Partition function of an Ising spin glass on a sawtooth ring of 7 triangles

Spins σ = ±1 on sites a to n have H = −ΣJσσ′ over 21 bonds.
J = 1: ab, ac, am, ef, eg, fg, gi, ij, jk, mn
J = −1: an, bc, cd, ce, de, gh, hi, ik, kl, km, lm
Bound ln Z at kT = 1.

Bounds are rounded outwards (lower ones down, upper ones up), and the gaps between them come from the printed numbers.

As a trial state, keep only the tree ab, am, bc, cd, ce, eg, fg, gh, gi, jk, kl, km, mn. Correlations multiply along it, with t = tanh(1) = 0.7616, so the other bonds' J⟨σσ⟩ are: ac via b, −t²; an via m, −t²; de via c, −t²; ef via g, t²; hi via g, t²; ij via gecbamk, −t⁸; ik via gecbam, t⁷; lm via k, −t². Gibbs–Bogoliubov adds (−2t² + t⁷ − t⁸)/T to 14 ln 2 + 13 ln cosh(1), so ln Z ≥ 14.218. Retuning the tree's correlations gives 15.404, with cd moving most, to −0.46.

If a random tree contains each bond with probability ρ, then H is the mean of tree models with couplings J/ρ, and convexity bounds ln Z from above. With the two trees
ab, ac, an, ce, de, eg, fg, gh, gi, ik, jk, km, lm
ac, am, bc, cd, de, ef, fg, hi, ij, ik, kl, lm, mn
equally likely, ln Z ≤ 14 ln 2 + 8 ln cosh(2) + 5 ln cosh(1) ≤ 22.473. Over all 10,206 spanning trees, ρ is the effective resistance: 4/7 on ac, am, ce, eg, gi, ik, km; 9/14 on ab, an, bc, cd, de, ef, fg, gh, hi, ij, jk, kl, lm, mn. That gives 22.205.

Any n sites can hold Σρ ≤ n − 1, and within that limit the best ρ evens out |J|/ρ. The densest part is the whole graph, with Σ|J| = 21 for 13 tree bonds. So ln Z ≤ 14 ln 2 + 13 ln cosh(21/13) ≤ 22.198, whatever the signs.

Splitting Z by the relative signs of some spins merges them into one, which feels the sum of their fields. Each line bounds one branch's ln Z with its own best ρ, after any constant ΣJσσ′/T among the merged spins.
a = b: field m − n; 1 + 13 ln 2 + 12 ln cosh(3/2) ≤ 20.2762
a = −b: field 2c + m − n; −1 + 13 ln 2 + ln cosh(2) + 11 ln cosh(18/11) ≤ 20.1206
a = b = n: field 2m; 12 ln 2 + ln cosh(2) + 10 ln cosh(3/2) ≤ 18.1972
a = b = −n: field 0; 2 + 12 ln 2 + 10 ln cosh(3/2) ≤ 18.8722
a = −b = n: field 2c + 2m; −2 + 12 ln 2 + 2 ln cosh(2) + 9 ln cosh(5/3) ≤ 18.0450
a = −b = −n: field 2c; 12 ln 2 + ln cosh(2) + 10 ln cosh(3/2) ≤ 18.1972
a = b = n = c: field −d − e + 2m; 11 ln 2 + ln cosh(2) + 9 ln cosh(5/3) ≤ 18.0268
a = b = n = −c: field d + e + 2m; 11 ln 2 + ln cosh(2) + 9 ln cosh(5/3) ≤ 18.0268
a = b = −n = c: field −d − e; 2 + 11 ln 2 + 10 ln cosh(3/2) ≤ 18.1791
a = b = −n = −c: field d + e; 2 + 11 ln 2 + 10 ln cosh(3/2) ≤ 18.1791
a = −b = n = c: field −d − e + 2m; 11 ln 2 + ln cosh(2) + 9 ln cosh(5/3) ≤ 18.0268
a = −b = n = −c: field d + e + 2m; −4 + 11 ln 2 + ln cosh(2) + 9 ln cosh(5/3) ≤ 14.0268
a = −b = −n = c: field −d − e; 2 + 11 ln 2 + 10 ln cosh(3/2) ≤ 18.1791
a = −b = −n = −c: field d + e; −2 + 11 ln 2 + 10 ln cosh(3/2) ≤ 14.1791
The table sums Z over these branches and those of further splits, giving each its own retuned tree for the lower bound. The spins are picked greedily for the upper bound, in an untimed search. Gaps are relative to ln Z − 14 ln 2, which by enumeration is 6.923.
spins merged | ln Z ≥ | ln Z ≤ | gap | time
ab | 15.668 | 20.895 | 76% | 0.1 s
abn | 15.909 | 19.771 | 56% | 0.2 s
abnc | 15.924 | 19.904 | 57% | 0.4 s
abncd | 16.154 | 18.779 | 38% | 0.6 s
abncde | 16.195 | 18.914 | 39% | 1 s
abncdef | 16.209 | 18.868 | 38% | 2 s
abncdefg | 16.215 | 18.874 | 38% | 4 s

Of seven rings of 3 bonds, abc, amn, cde, ijk and klm are frustrated. Enumeration gives the levels −11 (×242), −7 (×1870), −3 (×4866), 1 (×5390), … and ln Z = 16.627. Bethe's choice ρ = 1 gives 18.813, which the bounds already show to be too high. At other temperatures, without branching, ln Z is bounded as follows.
T | tree ≥ | exact | reweighted ≤
4 | 10.09 | 10.31 | 10.74
2 | 11.29 | 11.89 | 13.56
1/2 | 25.59 | 27.49 | 42.72
1/4 | 47.46 | 49.49 | 84.70